Spin conditions in density-matrix bounds: the ethynylperoxy radical (HCCOO), (5e, 4o)

The model geometry is planar Cs, with these bond lengths in Å: O1–O2 1.32; C1–O2 1.31; C1–C2 1.21; C2–H 1.07. Angles: O2–C1–C2 180°, C1–C2–H 180°, O1–O2–C1 116°. H is the Coulomb Hamiltonian of 5 electrons in the 4 natural orbitals of a ²A″ CASSCF/cc-pVDZ solution, with 12 inner orbitals (12 a′) kept full. This finite model is defined by its integrals in double precision, and its lower bounds say nothing about the continuum.

Orbitals (Cs labels; main atomic weights):
1 (a″): π(O1–O2, C1–O2); O2 2p 85%, O1 2p 10%
2 (a″): π(C1–C2); C2 2p 54%, C1 2p 44%
3 (a″): O1 2pπ
4 (a″): π*(C1–C2); C1 2p 51%, C2 2p 45%

The determinant Φ with occupations |2210⟩ and unpaired spins up lies at −225.8198 hartree. E is H's lowest doublet eigenvalue, in millihartree (mEh) from there, and −E will be called the correlation energy. How much does each way of imposing the spin tighten the lower bound, and can the bounds order the doublet and the quartet of this H?

Energy bounds are rounded outwards (lower ones down, upper ones up). The gaps and percentages that follow come from the printed numbers, and are rounded up where marked ≤.

⟨H⟩ is linear in the one- and two-electron density matrices (the moments), so its minimum under conditions that every state obeys is a lower bound, here certified in interval arithmetic. The minimizing moments are called the optimum. With annihilators a, occupations n = a†a and their total N, ⟨B†B⟩ ≥ 0 for any linear combination B of monomials aa (D), a†a† (Q) or a†a (G). For aaa (T1) or a†aa (T2), the three-electron terms cancel in ⟨B†B + BB†⟩ ≥ 0. T2′ is ⟨B†B + CC†⟩ ≥ 0, where C is of type a†aa and B adds single annihilators to it.

Full CI (20 ²A″ functions) gives a state Ψ with the leading weights |2210⟩ 0.972, |2012⟩ 0.026, |2021⟩ 0.00069, |2111⟩ 0.00044, |2102⟩ 0.00041, |1121⟩ 0.00032 and occupations 1.999, 1.946, 1.001, 0.054. Ψ proves E ≤ −23.970 and is numerically exact, so a lower bound's gap to that is its own slack. The lowest quartet (⁴A″, led by |2111⟩ 0.992, |1211⟩ 0.0074) is at most 249.661.

With only ⟨X(N − 5)⟩ = 0, for X = 1 or a†a, every spin is admitted. ⟨X(S_z − 1/2)⟩ = 0 admits every S ≥ 1/2. ⟨S²⟩ = 3/4 can also be put on spin-averaged moments. One can also fix ⟨S²⟩ together with any S_z of the doublet. In the top component, S_z = 1/2, which is Ψ's and has 3 ↑ and 2 ↓ electrons, ⟨S₋S₊⟩ = 3/4 − 1/2×3/2 = 0, so ⟨XS₊⟩ = 0 as well.

Lower bounds on E, with gaps over the correlation energy:
imposed | moments | DQG | DQG+T1 | DQG+T1+T2′ | seconds | ⟨S²⟩ at DQG
no spin | 86 | −24.547 (2.4%) | −24.164 (0.81%) | −23.971 (≤ 0.0042%) | 0.03/0.04/0.1 | 0.72
S², averaged | 86 | −24.476 (2.1%) | −24.066 (0.40%) | −23.971 (≤ 0.0042%) | 0.03/0.04/0.1 | 0.75
S_z = 1/2 alone | 198 | −23.983 (0.054%) | −23.971 (≤ 0.0042%) | −23.971 (≤ 0.0042%) | 0.07/0.09/0.3 | 0.75
S², S_z = 1/2, S₊ | 198 | −23.981 (0.046%) | −23.971 (≤ 0.0042%) | −23.971 (≤ 0.0042%) | 0.07/0.08/0.3 | 0.75

The top component closes 98% of the averaged DQG gap.

Even in the top component, the DQG optimum violates T1, for example on orbitals 1 [π(O1–O2, C1–O2)], 2 [π(C1–C2)], 3 [O1 2pπ] and 4 [π*(C1–C2)]. Take B₁ = a₄↓a₄↑a₃↓, B₂ = a₄↓a₃↑a₂↓ and B₃ = a₄↓a₂↓a₁↑ (braces are anticommutators).
rounded mean of | Ψ | DQG
{B₁†, B₁} = n₃↓n₄↑n₄↓ + (1−n₃↓)(1−n₄↑)(1−n₄↓) = 1 − n₃↓ − n₄↑ − n₄↓ + n₃↓n₄↑ + n₃↓n₄↓ + n₄↑n₄↓ | 0.972105 | 0.972121
{B₂†, B₂} = n₂↓n₃↑n₄↓ + (1−n₂↓)(1−n₃↑)(1−n₄↓) | 0.000468 | 0.000439
{B₃†, B₃} = n₁↑n₂↓n₄↓ + (1−n₁↑)(1−n₂↓)(1−n₄↓) | 0.000041 | 0.000019
{B₁†, B₂} = [n₄↓ + (1−n₄↓)]a†₃↓a†₄↑a₃↑a₂↓ = a†₃↓a†₄↑a₃↑a₂↓ | −0.016898 | −0.016414
{B₁†, B₃} = [n₄↓ + (1−n₄↓)]a†₃↓a†₄↑a₂↓a₁↑ = a†₃↓a†₄↑a₂↓a₁↑ | 0.002454 | 0.002328
{B₂†, B₃} = −[n₂↓n₄↓ − (1−n₂↓)(1−n₄↓)]a†₃↑a₁↑ = (1 − n₂↓ − n₄↓)a†₃↑a₁↑ | 0.000035 | 0.000036
For B = B₁ + 34B₂ − 80B₃, the last column gives ⟨B†B + BB†⟩ = 0.972121 + 1156×0.000439 + 6400×0.000019 − 68×0.016414 − 160×0.002328 − 5440×0.000036 = −0.083267, against 0.043409 in Ψ. Alone, this 3×3 block gains next to nothing.

With averaged moments, the DQG optimum violates T1, for example on orbitals 2 [π(C1–C2)], 3 [O1 2pπ] and 4 [π*(C1–C2)]. For B = a₄↑a₃↑a₂↓, {B†, B} = n₂↓n₃↑n₄↑ + (1−n₂↓)(1−n₃↑)(1−n₄↑) = 1 − n₂↓ − n₃↑ − n₄↑ + n₂↓n₃↑ + n₂↓n₄↑ + n₃↑n₄↑ has the mean 0.0004 in the averaged Ψ, but −0.0017 in that optimum.

With averaged moments, the DQG optimum violates T2, for example on orbitals 2 [π(C1–C2)] and 3 [O1 2pπ]. For B = a†₂↓a₃↓a₂↑, {B†, B} = n₂↑(1−n₂↓)n₃↓ + (1−n₂↑)n₂↓(1−n₃↓) = n₂↓ − n₂↑n₂↓ + n₂↑n₃↓ − n₂↓n₃↓ has the mean 0.0007 in the averaged Ψ, but −0.0017 in that optimum.

The quartet is bounded with averaged moments and ⟨S²⟩ = 15/4. With the top component's bounds and the two trial energies, that encloses its height above the doublet.
conditions | quartet ≥ | at least | at most
DQG | 249.660 | 249.660 − (−23.970) = 273.630 | 249.661 − (−23.981) = 273.642
DQG+T1 | 249.660 | 249.660 − (−23.970) = 273.630 | 249.661 − (−23.971) = 273.632
DQG+T1+T2′ | 249.660 | 249.660 − (−23.970) = 273.630 | 249.661 − (−23.971) = 273.632
DQG proves that the doublet is the lower of the two in these orbitals, and the last rung pins the splitting to a width of 0.002, or 0.00073% of the trial energies' difference.